Charge transfer with four strictly correlated electrons on 9 sites of a square lattice

A finite lattice model has four electrons, at most one per site. The sites are A (0,0), B (0,1), C (1,1), D (0,2), E (1,2), F (2,2), G (0,3), H (1,3), J (2,3):

  A
  B C
  D E F
  G H J

The softened Coulomb pair energy 300/√(r² + 9) is rounded to w = 95, 90, 83, 80, 73, 71, 69, 64 at squared distances r² = 1, 2, 4, 5, 8, 9, 10, 13. For 0 ≤ x ≤ 1 the mean occupations are ρ = A 0.2, B 0.4, C 0.3, D 0.8, E x, F 0.6, G 1 − x, H 0.4, J 0.3. A plan is a mixture of configurations (lists of occupied sites) with these means, and V(x) is the least mean repulsion of any plan.

The pair energies are
   B  C  D  E  F  G  H  J
A 95 90 83 80 73 71 69 64
B    95 95 90 80 83 80 73
C       90 95 90 80 83 80
D          95 83 95 90 80
E             95 90 95 90
F                80 90 95
G                   95 83
H                      95

Lower bounds. For a potential u on the sites, let c be the least of repulsion minus summed u over the 126 configurations. Averaging over a plan gives V(x) ≥ c + Σ u_i ρ_i(x), a line of slope u_E − u_G. Each u below is optimal at the stated x, and a configuration that attains c is in brackets.
1. At x = 0, u = (0, 31, 32, 56, 53, 32, 46, 48, 23) has c = 485 − 134 = 351 (ADFG) and Σuρ = 158.1 + 7x, so V ≥ 509.1 + 7x.
2. At x = 1, u = (0, 29, 38, 47, 60, 38, 27, 39, 21) has c = 509 − 145 = 364 (ADEF) and Σuρ = 132.3 + 33x, so V ≥ 496.3 + 33x.
3. Lines 1 and 2 cross at x ≈ 0.49, where u = (0, 30, 36, 50, 56, 32, 36, 42, 22) has c = 512 − 148 = 364 (ADEH) and Σuρ = 141.4 + 20x, so V ≥ 505.4 + 20x.
4. Lines 1 and 3 cross at x ≈ 0.28, where u = (0, 31, 33, 51, 53, 30, 41, 43, 20) has c = 485 − 122 = 363 (ADFG) and Σuρ = 145.3 + 12x, so V ≥ 508.3 + 12x.
5. Lines 2 and 3 cross at x = 0.7, where u = (0, 30, 38, 50, 60, 38, 30, 40, 22) has c = 492 − 132 = 360 (ADEJ) and Σuρ = 138.8 + 30x, so V ≥ 498.8 + 30x.
6. Lines 1 and 4 cross at x = 0.16, where u = (0, 31, 32, 54, 53, 30, 44, 46, 21) has c = 485 − 128 = 357 (ADFG) and Σuρ = 151.9 + 9x, so V ≥ 508.9 + 9x.
7. Lines 3 and 4 cross at x ≈ 0.36, where u = (0, 30, 33, 50, 53, 29, 38, 41, 19) has c = 512 − 144 = 368 (ADEH) and Σuρ = 139.4 + 15x, so V ≥ 507.4 + 15x.
8. Lines 3 and 5 cross at x = 0.66, where u = (0, 30, 38, 50, 58, 36, 36, 44, 26) has c = 492 − 134 = 358 (ADEJ) and Σuρ = 146.4 + 22x, so V ≥ 504.4 + 22x.
9. Lines 2 and 5 cross at x ≈ 0.83, where u = (0, 30, 38, 48, 60, 38, 28, 40, 22) has c = 492 − 130 = 362 (ADEJ) and Σuρ = 135.2 + 32x, so V ≥ 497.2 + 32x.

Upper bounds. At both ends, and wherever the highest line changes, a plan attains it:
x = 0: 0.2 BDFG + 0.2 BFGH + 0.2 CDGJ + 0.1 ADFG + 0.1 ADGJ + 0.1 CDGH + 0.1 DFGH costs 0.2·516 + 0.2·508 + 0.2·508 + 0.1·485 + 0.1·476 + 0.1·533 + 0.1·533 = 509.1.
Lines 1 and 6, x = 0.2/2 = 0.1: 0.2 BFGH + 0.2 CDGJ + 0.1 ADFG + 0.1 ADGJ + 0.1 BDFG + 0.1 BDFH + 0.1 CDGH + 0.1 DEFG costs 0.2·508 + 0.2·508 + 0.1·485 + 0.1·476 + 0.1·516 + 0.1·518 + 0.1·533 + 0.1·538 = 509.8.
Lines 6 and 4, x = 0.6/3 = 0.2: 0.3 CDGJ + 0.2 BDFH + 0.1 ADFG + 0.1 AEGH + 0.1 BDFG + 0.1 BFGH + 0.1 DEFG costs 0.3·508 + 0.2·518 + 0.1·485 + 0.1·500 + 0.1·516 + 0.1·508 + 0.1·538 = 510.7.
Lines 4 and 7, x = 0.9/3 = 0.3: 0.3 BDFH + 0.3 CDGJ + 0.1 ADFG + 0.1 AEGH + 0.1 BEFG + 0.1 DEFG costs 0.3·518 + 0.3·508 + 0.1·485 + 0.1·500 + 0.1·518 + 0.1·538 = 511.9.
Lines 7 and 3, x = 2/5 = 0.4: 0.3 BDFH + 0.2 CDGJ + 0.1 ADEH + 0.1 AEGJ + 0.1 BEFG + 0.1 CDFG + 0.1 DEFG costs 0.3·518 + 0.2·508 + 0.1·512 + 0.1·478 + 0.1·518 + 0.1·518 + 0.1·538 = 513.4.
Lines 3 and 8, x = 1/2 = 0.5: 0.3 BDFH + 0.1 ADEJ + 0.1 AEGJ + 0.1 BEFG + 0.1 CDEH + 0.1 CDFG + 0.1 CDGJ + 0.1 DEFG costs 0.3·518 + 0.1·492 + 0.1·478 + 0.1·518 + 0.1·548 + 0.1·518 + 0.1·508 + 0.1·538 = 515.4.
Lines 8 and 5, x = 5.6/8 = 0.7: 0.2 ADEJ + 0.2 BDFH + 0.2 BEFG + 0.1 CDEH + 0.1 CDEJ + 0.1 CDFH + 0.1 DEFG costs 0.2·492 + 0.2·518 + 0.2·518 + 0.1·548 + 0.1·530 + 0.1·526 + 0.1·538 = 519.8.
Lines 5 and 9, x = 1.6/2 = 0.8: 0.2 ADEJ + 0.2 BEFG + 0.1 BDEF + 0.1 BDFH + 0.1 CDEH + 0.1 CDEJ + 0.1 CDFH + 0.1 DEFH costs 0.2·492 + 0.2·518 + 0.1·538 + 0.1·518 + 0.1·548 + 0.1·530 + 0.1·526 + 0.1·548 = 522.8.
Lines 9 and 2, x = 0.9: 0.2 ADEJ + 0.2 BDEF + 0.1 BEFG + 0.1 BEFH + 0.1 CDEH + 0.1 CDEJ + 0.1 CDFH + 0.1 DEFH costs 0.2·492 + 0.2·538 + 0.1·518 + 0.1·530 + 0.1·548 + 0.1·530 + 0.1·526 + 0.1·548 = 526.
x = 1: 0.2 BDEF + 0.2 BEFH + 0.2 CDEJ + 0.1 ADEF + 0.1 ADEJ + 0.1 CDEH + 0.1 DEFH costs 0.2·538 + 0.2·530 + 0.2·530 + 0.1·509 + 0.1·492 + 0.1·548 + 0.1·548 = 529.3.
Mixing neighbouring plans attains it in between, so V is exact throughout. Its greatest sag below its end-to-end chord is 3.8, and relative to that the largest gap was 71% with 2 lines, 16% with 3, 11% with 4, 8.4% with 5 to 7 and 1.8% with 8.

At a kink two potentials are optimal, so their difference stops a combination of counts n from fluctuating:
x | slope | in every optimal plan
0.1 | 7 → 9 | n(ABCE) = 1
0.2 | 9 → 12 | n(C) − n(J) − 3n(DGH) = −6, and also n(DGH) = 2
0.3 | 12 → 15 | n(ACE) − n(H) − 2n(G) = −1, and also n(FGHJ) = 2
0.4 | 15 → 20 | 5n(G) + 3n(ABD) + 2n(H) = 8, and also n(GH) = 1
0.5 | 20 → 22 | 2n(FJ) + n(CEH) = 3
0.7 | 22 → 30 | n(EF) − 2n(HJ) − 3n(G) = −1, and also n(GHJ) = 1
0.8 | 30 → 32 | n(DG) = 1
0.9 | 32 → 33 | n(ACEF) = 2
For any bias b between 22 and 30, V(x) − bx is least at x = 0.7.